How low can the energy of P₄ go?

60 nonrelativistic electrons move in the continuum among 4 fixed point nuclei: four of charge 15. All Coulomb terms are included. E is the infimum of the ground-state energy, in hartrees, over all positions of the nuclei. Bound it by hand.

Final and intermediate bounds are rounded outwards (lower ones down, upper ones up), with the constant K rounded down. Gaps come from the printed bounds.

1. The united atom. Drop every repulsion, and give a nucleus of charge Z the share Z/60 of the kinetic energy. The Hamiltonian becomes an average of bare atoms of charge 60, whose shells fill as 2, 8, 18, 32:
E ≥ −1800·(2 + 8/4 + 18/9 + 32/16) = −14400.

2. The nearest nucleus. By Baxter's inequality the whole potential energy is at least −Σ 31/dᵢ, where dᵢ is electron i's distance from the nearest nucleus. The kinetic energy at density ρ is at least K∫ρ^(5/3) (Lieb–Thirring), with K = 2.23 (Frank, Hundertmark, Jex and Nam), and Kρ^(5/3) − Wρ ≥ −cW₊^(5/2) with c = 0.4(0.6/K)^(3/2). Here c ≤ 0.0559. For W = 31/d − 31/0.4, ∫W₊^(5/2) ≤ 4·(5π²/4)·31^(5/2)·√0.4 ≤ 167000, so
E ≥ −0.0559·167000 − 60·31/0.4 ≥ −13986.

3. Teller's theorem. By Lieb and Oxford, Σ 1/rᵢⱼ averages at least the Hartree energy D less 1.68∫ρ^(4/3). Since 1.68ρ^(4/3) ≤ 0.2ρ^(5/3) + 0.84²ρ/0.2, that costs 0.84²·60/0.2 ≤ 211.7 and leaves K = 2.03, with c ≤ 0.0643. What remains is a Thomas–Fermi functional, in which atoms never bind, so each nucleus can be treated alone. The tangent to D at a cloud that screens Z/r to W = Z/(r(1 + ar)²) costs 0.4Z²a, and ∫W^(5/2) = (35π²/32)Z^(5/2)/√a.
P, with a = 2.2: 0.4·15²·2.2 + 0.0643·(35π²/32)·15^(5/2)/√2.2 ≤ 605.8
So E ≥ −4·605.8 − 211.7 ≥ −2635.

4. Separate atoms as the trial state. For this bound, take the filling 1s² 2p⁶ 2s² 3d⁵, which needn't be the atom's own. Average over determinants and drop exchange. By Newton's theorem each pair repels by at most ⟨1/r⟩ of its later member, so each subshell sees a point charge Z* and can be hydrogenic. Within a nodeless one there is a further factor 1 − C(4n, 2n)/16ⁿ, at most 5/8 for 1s, 0.73 for 2p and 0.78 for 3d. Some combination of hydrogenic 1s and 2s is orthogonal to the 1s already chosen, and serves as 2s with energy at most −Z*²/8.
P 1s²: Z* = 15 − 5/16 = 14.6875, energy −2·14.6875²/2 ≤ −215.7
P 2p⁶: Z* = 15 − 2 − 2.5·0.73 = 11.175, energy −6·11.175²/8 ≤ −93.6
P 2s²: Z* = 15 − 8 − 0.5 = 6.5, energy −2·6.5²/8 ≤ −10.5
P 3d⁵: Z* = 15 − 10 − 2·0.78 = 3.44, energy −5·3.44²/18 ≤ −3.2
Adding the atoms, E ≤ −4·323 = −1292.

Result: −2635 ≤ E ≤ −1292. Relative to the trial state's total binding, 1292, the gaps are 1015% (united atom), 983% (Baxter and Lieb–Thirring) and 104% (Teller).